Order of two Bloch levels at Γ in a hexagonal lattice with space group P6

A particle in the infinite continuum has H = −∇² + V, with

V = 0.4 C₁ − 0.5 C₂ + 0.4 C₃ + 0.2 C₄
C₁ = sin z
C₂ = [cos x + cos y + cos(x − y)] cos z
C₃ = [cos x + cos y + cos(x − y)] sin z
C₄ = cos(3x − y) + cos(2x − 3y) + cos(x + 2y)

The coordinates are the phases bᵢ·r of the cell's reciprocal basis, so ∇² = ∂x² + ∂x∂y + ∂y² + 1.5∂z², with energies in units of ħ²b₁²/2m. Reciprocal vectors G = (h, j, l) have integer entries, and |G|² = h² + hj + j² + 1.5l².

At Bloch vector k = (0, 0, 0), sector A is even under (x, y, z) → (y, −x + y, z). Sector B is odd under (y, −x + y, z). Bound their lowest levels, E_A and E_B, and Δ = E_B − E_A.

Bounds and percentage ranges are rounded outwards (lower limits down, upper ones up), and each term in a sum's upper bound is rounded up. Percentages, and bounds on Δ for this V, come from the printed numbers.

Term by term V ≥ −(0.4×1 + 0.5×3 + 0.4×3 + 0.2×3) = −3.7, and subdividing the cell proves V ≥ v = −1.83.

Sector A has symmetrized waves of kinetic energy 0, 1, 1.5, …, of which five are needed.

function | kinetic energy t | mean square
f₁ = 1 | 0 | 1
f₂ = sin z | 1.5 | 1/2
f₃ = [cos x + cos y + cos(x − y)] cos z | 2.5 | 3/4
f₄ = [cos x + cos y + cos(x − y)] sin z | 2.5 | 3/4
f₅ = cos(3x − y) + cos(2x − 3y) + cos(x + 2y) | 7 | 3/2

C₁f₁ = f₂
C₂f₁ = f₃
C₃f₁ = f₄
C₄f₁ = f₅
Vf₁ = 0.4 f₂ − 0.5 f₃ + 0.4 f₄ + 0.2 f₅

So f₁ has energy θ = 0, and squared couplings (after normalization) w₂ = 0.4²/2 = 0.08, w₃ = 0.5²×(3/4) = 0.1875, w₄ = 0.4²×(3/4) = 0.12 and w₅ = 0.2²×(3/2) = 0.06. Orthogonal to f₁, H ≥ t + v ≥ 1 − 1.83 = −0.83. By the Schur complement, any E below −0.83 with Σ w/(t + v − E) ≤ θ − E is a lower bound. At E = −0.84 the sum is 0.08/0.51 + 0.3075/1.51 + 0.06/6.01 ≤ 0.157 + 0.204 + 0.010 = 0.371, and θ − E = 0.84, so E_A ≥ −0.84. Temple's inequality gives nothing from f₁, since −0.83, the bound on the sector's second level, doesn't exceed θ. V averages 0 in f₃, so f₁ + u f₃ has energy (−0.75 u + 1.875 u²)/(1 + 0.75 u²), and u = 0.19 gives E_A ≤ −0.07.

Sector B starts at t = 1, 2.5, 2.5, …, of which eleven are needed.

function | t | mean square
g₁ = sin x − sin y − sin(x − y) | 1 | 3/2
g₂ = [sin x − sin y − sin(x − y)] sin z | 2.5 | 3/4
g₃ = [sin x − sin y − sin(x − y)] cos z | 2.5 | 3/4
g₄ = sin(2x − y) − sin(x − 2y) − sin(x + y) | 3 | 3/2
g₅ = sin 2x − sin 2y − sin(2x − 2y) | 4 | 3/2
g₆ = [sin 2x − sin 2y − sin(2x − 2y)] sin z | 5.5 | 3/4
g₇ = [sin 2x − sin 2y − sin(2x − 2y)] cos z | 5.5 | 3/4
g₈ = sin(3x − 2y) − sin(2x + y) − sin(x − 3y) | 7 | 3/2
g₉ = sin 3x − sin 3y − sin(3x − 3y) | 9 | 3/2
g₁₀ = sin(4x − 2y) − sin(2x − 4y) − sin(2x + 2y) | 12 | 3/2
g₁₁ = sin(4x − y) − sin(3x − 4y) − sin(x + 3y) | 13 | 3/2

C₁g₁ = g₂
C₂g₁ = −g₃ + (1/2) g₇
C₃g₁ = −g₂ + (1/2) g₆
C₄g₁ = −(1/2) g₄ + (1/2) g₅ + (1/2) g₈ − (1/2) g₉ − (1/2) g₁₀ + (1/2) g₁₁
Vg₁ = 0.5 g₃ − 0.1 g₄ + 0.1 g₅ + 0.2 g₆ − 0.25 g₇ + 0.1 g₈ − 0.1 g₉ − 0.1 g₁₀ + 0.1 g₁₁

Here θ = 1, and w₃ = 0.5²/2 = 0.125, w₄ = 0.1² = 0.01, w₅ = 0.1² = 0.01, w₆ = 0.2²/2 = 0.02, w₇ = 0.25²/2 = 0.03125, w₈ = 0.1² = 0.01, w₉ = 0.1² = 0.01, w₁₀ = 0.1² = 0.01 and w₁₁ = 0.1² = 0.01. E must stay below 2.5 − 1.83 = 0.67. At E = 0.43 the sum is 0.125/0.24 + 0.01/0.74 + 0.01/1.74 + 0.05125/3.24 + 0.01/4.74 + 0.01/6.74 + 0.01/9.74 + 0.01/10.74 ≤ 0.521 + 0.014 + 0.006 + 0.016 + 0.003 + 0.002 + 0.002 + 0.001 = 0.565, and θ − E = 0.57, so E_B ≥ 0.43. Temple fails, as 0.67 ≤ θ. V averages 0 in g₃, so g₁ + u g₃ has energy (1 + 0.5 u + 1.25 u²)/(1 + 0.5 u²), and u = −0.32 gives E_B ≤ 0.93.

So far 0.5 ≤ Δ ≤ 1.77, which already puts A lower. Now let P project on a sector's n functions of least kinetic energy, listed above or not. Ritz's upper bound ignores the rest. Schur's lower bound keeps the couplings to them, but lowers V to −1.83 among them. Aronszajn's lowers W = V + 1.83 ≥ 0 to WP(PWP)⁻¹PW, and also bounds the second level, which Temple's inequality needs.

sector | n | Ritz (upper) | Schur | Aronszajn | Temple | (upper − best lower)/splitting | time
A | 1 | 0.00 | −0.84 | −0.84 | no bound | 75% | 4 ms
A | 4 | −0.05 | −0.48 | −0.36 | −1.05 | 28% | 5 ms
A | 10 | −0.205 | −0.228 | −0.226 | −0.374 | 1.9% | 5 ms
A | 22 | −0.2203 | −0.2220 | −0.2220 | −0.2396 | 0.15% | 7 ms
A | 49 | −0.221672 | −0.221694 | −0.221694 | −0.222166 | 0.0020% | 11 ms
B | 1 | 1.00 | 0.43 | 0.48 | no bound | 47% | 5 ms
B | 3 | 0.921 | 0.849 | 0.852 | 0.460 | 6.2% | 5 ms
B | 7 | 0.911 | 0.884 | 0.885 | 0.846 | 2.3% | 5 ms
B | 17 | 0.8963 | 0.8922 | 0.8922 | 0.8750 | 0.37% | 6 ms
B | 39 | 0.892994 | 0.892974 | 0.892974 | 0.892796 | 0.0018% | 9 ms

Hence 1.114646 ≤ Δ ≤ 1.114688, and A is lower. Among all the levels at this k (uncertified), E_A is band 1 and E_B is band 5.

First-order perturbation theory gives Δ = 1. Second order gives 0 − 0.08/1.5 − 0.3075/2.5 − 0.06/7 ≈ −0.18490 for A, which is provably too high, by about 3.3% of |Δ|. For B it gives 1 − 0.125/1.5 − 0.01/2 − 0.01/3 − 0.05125/4.5 − 0.01/6 − 0.01/8 − 0.01/11 − 0.01/12 ≈ 0.89229, which is provably too low, by 0.061% to 0.064% of |Δ|.

With λV in place of V, the two unrounded second-order sums predict Δ ≈ 1 + 0.07719 λ².

λ | predicted | certified Δ
−1 | 1.08 | [1.13, 1.14]
0.25 | 1.00 | [1.00, 1.01]
0.5 | 1.02 | [1.02, 1.03]
1 | 1.08 | [1.11, 1.12]
2 | 1.31 | [1.67, 1.68]
4 | 2.24 | [3.28, 3.29]